Glauber dynamics of a soft Widom–Rowlinson mixture on the martini lattice

Every site of the martini lattice, a honeycomb with every second site replaced by a triangle (each triangle site has 2 triangle bonds and 1 linking bond; each lone site has 3 linking bonds) has a particle A or B, or none (0). A configuration's weight has a factor 1/2 per triangle bond that joins A to B, 0 per linking bond that joins A to B, 1/2 per particle on triangle sites and 3/2 per particle on lone sites. At rate 1 each site is redrawn given the rest. Bound the generator's least nonzero decay rate Δ, for all large periodic systems whose sides are multiples of 6 cells.

All bounds and ranges are rounded outwards (lower limits down, upper ones up). The percentage width comes from the printed bounds.

Dobrushin's bound. A one-site difference between two coupled copies heals at rate 1. It spreads to a neighbour no faster than its influence, the total variation by which it changes that neighbour's law. So Δ ≥ 1 − Σ influence. Throughout, outside neighbours are treated as independent, even if shared or adjacent, which only adds cases. A site's law, as one neighbour (the partner) changes, with one row for each value of its odds, up to symmetry:
other neighbours | odds A:0:B without the partner | odds if the partner is A, 0, B | influence
triangle site, triangle bond:
triangle 0, linking 0 | 1:2:1 | 2:4:1, 1:2:1, 1:4:2 | 1/7
triangle A, linking A | 1:2:0 | 1:2:0, 1:2:0, 1:4:0 | 2/15
triangle A, linking B | 0:4:1 | 0:8:1, 0:4:1, 0:4:1 | 4/45
triangle A, linking 0 | 2:4:1 | 4:8:1, 2:4:1, 1:4:1 | 11/78
triangle site, linking bond:
triangle AB | 1:4:1 | 1:4:0, 1:4:1, 0:4:1 | 1/5
triangle 00 | 1:2:1 | 1:2:0, 1:2:1, 0:2:1 | 1/3
triangle A0 | 2:4:1 | 1:2:0, 2:4:1, 0:4:1 | 1/3
triangle AA | 4:8:1 | 1:2:0, 4:8:1, 0:8:1 | 1/3
lone site, linking bond:
linking AB | 0:1:0 | 0:1:0, 0:1:0, 0:1:0 | 0
linking 00 | 3:2:3 | 3:2:0, 3:2:3, 0:2:3 | 3/5
linking AA | 3:2:0 | 3:2:0, 3:2:0, 0:1:0 | 3/5
Here weighting triangle and lone sites 13:14 multiplies each term by the neighbour's weight over the site's, and 1 − max(2·1/7 + (14/13)·3/5, (39/14)·1/3) gives Δ ≥ 31/455.

Pairs. Minus the generator is a sum H of projectors hₓ = 1 − (conditional average over site x), which commute unless adjacent, so H² ≥ H + Σ{h,h′} over bonds. Also {h,h′} ≥ −c(th + h′/t) for any t > 0, with c the two sites' maximal correlation given the rest. The largest distinct values:
bond | their odds without each other | joint weights | c²
triangle | 1:2:0, 0:2:1 | [[0,4,1], [0,8,4], [0,0,0]] | 8²/(5·12·12·5) = 4/225
triangle | 2:4:1, 1:2:1 | [[4,8,2], [8,16,8], [1,4,2]] | 0.0171
triangle | 2:4:1, 1:4:2 | [[4,16,4], [8,32,16], [1,8,4]] | 0.0163
triangle | 1:2:1, 1:2:1 | [[2,4,1], [4,8,4], [1,4,2]] | 1/49
linking | 4:8:1, 0:2:3 | [[0,8,0], [0,16,24], [0,2,3]] | 12/65
linking | 2:4:1, 3:2:3 | [[6,4,0], [12,8,12], [0,2,3]] | 0.163
linking | 2:4:1, 0:2:3 | [[0,4,0], [0,8,12], [0,2,3]] | 6/35
linking | 1:2:1, 3:2:3 | [[3,2,0], [6,4,6], [0,2,3]] | 1/5
So c ≤ 1/7 on triangle bonds and 0.4473 on linking bonds. Then weighting triangle and lone sites 9:13 multiplies each term by the neighbour's weight over the site's, and 1 − max(2·1/7 + (13/9)·0.4473, (27/13)·0.4473) gives Δ ≥ 0.0681.

The coefficient of h may depend on the other sites, which h leaves alone. An exact check shows {h,h′} + ah + a′h′ ≥ 0 with these a, listed by the site's odds without its partner, for partner A, 0, B (a dash where h vanishes):
triangle site, triangle bond: 1:2:0 → 0.11, 0.03, 0.49; 2:4:1 → 0.11, 0.11, 0.23; 1:2:1 → 0.16, 0.14, 0.16; 1:4:0 → −0.04, 0.07, 0.43; 1:4:2 → 0.23, 0.11, 0.11; 0:4:1 → 0.43, 0.07, −0.04; 0:2:1 → 0.49, 0.03, 0.11
lone site, linking bond: 3:2:0 → 0.29, 0.29, –; 3:2:3 → 0.3, 0.29, 0.3; 0:2:3 → –, 0.29, 0.29
triangle site, linking bond: 4:8:1 → 0.66, 0.65, 0.01; 2:4:1 → 0.74, 0.61, 0.31; 1:4:1 → 0.43, 0.42, 0.43; 1:2:1 → 0.81, 0.6, 0.81; 1:4:2 → 0.31, 0.61, 0.74; 1:8:4 → 0.01, 0.65, 0.66
Over its bonds, a site's a add up, for example, to 0.11 + 0.16 + 0.61 = 0.88 amid triangle A0, linking 0 (triangle); 2·0.03 + 0.81 = 0.87 amid triangle 00, linking A (triangle); 2·0.14 + 0.6 = 0.88 amid triangle 00, linking 0 (triangle); 0.11 + 0.16 + 0.61 = 0.88 amid triangle 0B, linking 0 (triangle); 2·0.29 + 0.3 = 0.88 amid linking A00 (lone); 3·0.29 = 0.87 amid linking 000 (lone); 0.3 + 2·0.29 = 0.88 amid linking 00B (lone). The largest possible sum is 0.88, so Δ ≥ 0.12.

Clusters. A semidefinite program shares the products in H² among the bonds and the connected sets of k sites, so that each set's Σb{h,h′} + Σah is ≥ 0 for every boundary. Then Δ ≥ 1 − Σa, summed over the sets that contain a site.
k | shapes | boundary cases | Δ ≥ (each a constant) | Δ ≥ (each a depends on the neighbours) | unknowns in the latter | seconds
2 | 2 | 52 | 0.0694 | 0.139 | 46 | 0.08
3 | 3 | 209 | 0.195 | 0.248 | 154 | 0.9
Without the positive products of non-neighbours, k = 3 gives 0.169.

Upper bound. Δ ≤ ⟨H²⟩/⟨H⟩ for any test function. Take Σεₓuₓ, with u = 1, 0, −1 on A, 0, B and ε of one sign, of size 3:4 on triangle and lone sites. With dₓ = hₓuₓ, the ratio is 1 + 2Σ_bonds Re(ε*ε′)⟨dd′⟩/Σ_sites |ε|²⟨d²⟩. Each average lies between its extremes over all boundary conditions of a surrounding patch:
patch | ⟨d²⟩ triangle | ⟨d²⟩ lone | ⟨dd′⟩ triangle | ⟨dd′⟩ linking | Δ ≤
6 sites (0.03 s) | 0.273 to 0.34 | 0.331 to 0.419 | −0.0448 to −0.0218 | −0.121 to −0.091 | 0.514
10 sites (0.08 s) | 0.287 to 0.306 | 0.35 to 0.366 | −0.0276 to −0.0242 | −0.111 to −0.093 | 0.434
12 sites (0.3 s) | 0.29 to 0.304 | 0.352 to 0.366 | −0.0274 to −0.0245 | −0.104 to −0.096 | 0.415
Per cell, the last is 1 + (−54·0.0245 − 72·0.096)/(27·0.304 + 16·0.366). So 0.248 ≤ Δ ≤ 0.415, a width of 40% of the upper bound.